Ga¹¹⁺ with a weaker or stronger exclusion principle

Ga¹¹⁺ (calcium-like gallium) has 20 electrons and a fixed nucleus, with H = Σᵢ(−½∇ᵢ² − 31/rᵢ) + W (continuum, nonrelativistic, atomic units), where W sums 1/rᵢⱼ over 190 pairs. Suppose that the electrons were fermions with g spin states: g = 2 is the real case, and g = 20 has the same lowest energy as bosons. Bound the lowest energy E(g) for g = 1, 2, 3, 8, 12 and 20.

Bounds on energies and on their ratios are rounded outwards (lower ones down, upper ones up). Gaps and percentages come from the printed numbers.

Without W, shell n holds gn² particles at −480.5/n²:

g | shell populations | Σ 1/(2n²) | E(g) ≥
1 | 1, 4, 9, 6 | 27/16 | −1621.7
2 | 2, 8, 10 | 23/9 | −2455.9
3 | 3, 12, 5 | 59/18 | −3150.0
8 | 8, 12 | 11/2 | −5285.5
12 | 12, 8 | 7 | −6727.0
20 | 20 | 10 | −9610.0

Smearing the 20 electrons to Gaussians of width s lowers their repulsion, and their difference from a screening charge (charges q shaped like exp(−r²/a²)) has a positive Coulomb energy. Dropping that square gives Onsager's inequality W ≥ Σᵢu(rᵢ) − D, with u(r) = maxₛ[Σq erf(r/√(a² + s²))/r − 1/(√(2π)s)] and D = ΣΣqq′/√(π(a² + a′²)). That leaves independent electrons, whose lowest levels we add up. This holds for every g, with g(2l + 1) places in each level of −½∇² − 31/r + u.

For g = 1, (q, a) = (1.1, 0.067), (3.3, 0.16), (8.2, 0.39), (7.4, 0.97) gives D ≤ 350.40 and, per electron, the lower bounds 1s −421.72, 2s −74.09, 2p³ −71.47, 3s −21.69, 3p³ −20.41, 3d⁵ −17.86, 4s −8.85, 4p³ −8.30, 4d² −7.27, so E(1) ≥ −930.73 − 350.40 ≥ −1281.2. Hartree–Fock for 1s 2s 2p³ 3s 3p³ 3d⁵ 4s 4p³ 4d² gives E(1) ≤ −1254.2.

For g = 2, (q, a) = (2, 0.052), (6.8, 0.16), (11, 0.51) gives D ≤ 538.19 (the unrounded sum of self-energies near 30.7, 115, 94.7 and cross terms near 91.2, 48.4, 158) and, per electron, the lower bounds 1s² −392.45, 2s² −60.60, 2p⁶ −55.88, 3s² −16.99, 3p⁶ −15.33, 3d² −12.46, so E(2) ≥ −1392.26 − 538.19 ≥ −1930.5. Hartree–Fock for [Ar] 3d² gives E(2) ≤ −1873.4.

For g = 3, (q, a) = (2.2, 0.041), (5.6, 0.13), (6.7, 0.23), (5.5, 0.6) gives D ≤ 718.76 and, per electron, the lower bounds 1s³ −368.52, 2s³ −51.28, 2p⁹ −45.07, 3s³ −14.92, 3p² −13.14, so E(3) ≥ −1736.07 − 718.76 ≥ −2454.9. Hartree–Fock for 1s³ 2s³ 2p⁹ 3s³ 3p² gives E(3) ≤ −2369.6.

For g = 8, (q, a) = (2.5, 0.027), (4.7, 0.054), (6.2, 0.17), (6.6, 0.3) gives D ≤ 1219.78 and, per electron, the lower bounds 1s⁸ −308.55, 2s⁸ −38.69, 2p⁴ −31.01, so E(8) ≥ −2901.96 − 1219.78 ≥ −4121.8. Hartree–Fock for 1s⁸ 2s⁸ 2p⁴ gives E(8) ≤ −3942.0.

For g = 12, (q, a) = (2.1, 0.023), (6.7, 0.045), (3.8, 0.098), (7.3, 0.28) gives D ≤ 1640.87 and, per electron, the lower bounds 1s¹² −270.28, 2s⁸ −34.88, so E(12) ≥ −3522.40 − 1640.87 ≥ −5163.3. Hartree–Fock for 1s¹² 2s⁸ gives E(12) ≤ −4906.8.

For g = 20, (q, a) = (2.8, 0.022), (10.6, 0.046), (6.5, 0.092) gives D ≤ 2929.59 (the unrounded sum of self-energies near 142, 974, 183 and cross terms near 657, 217, 756) and, per electron, the lower bounds 1s²⁰ −191.58, so E(20) ≥ −3831.60 − 2929.59 ≥ −6761.2. Hartree–Fock for 1s²⁰ gives E(20) ≤ −6332.6. By hand, 20 copies of exp(−ζr) with ζ = 31 − 5 × 19/16 = 25.0625 give −20ζ²/2 ≤ −6281.2.

Each gap, split by evaluating the steps in the determinant, against its exchange and self-interaction energy X (uncertified):

g | gap | gap/upper bound's size | smearing loss | dropped square | the rest | X | gap/X
1 | 27.0 | 2.2% | 10.0 | 16.6 | 0.4 | 51.1 | 0.53
2 | 57.1 | 3.0% | 25.5 | 30.9 | 0.7 | 63.9 | 0.89
3 | 85.3 | 3.6% | 38.9 | 45.3 | 1.1 | 74.2 | 1.1
8 | 179.8 | 4.6% | 80.6 | 97.0 | 2.2 | 98.7 | 1.8
12 | 256.5 | 5.2% | 112.2 | 140.8 | 3.5 | 116 | 2.2
20 | 428.6 | 6.8% | 178.9 | 243.4 | 6.3 | 151 | 2.8

Thomas–Fermi theory would make E proportional to g^(2/3), which ratios of the bounds can test.

g | (g/2)^(2/3) | E(g)/E(2), certified | that scaling is
1 | 0.630 | 0.649 to 0.684 | too small
3 | 1.310 | 1.227 to 1.311 | not refuted
8 | 2.520 | 2.041 to 2.201 | too large
12 | 3.302 | 2.541 to 2.757 | too large
20 | 4.642 | 3.280 to 3.610 | too large

So the exclusion principle costs Ga¹¹⁺ between 4402.1 and 4887.8 hartree.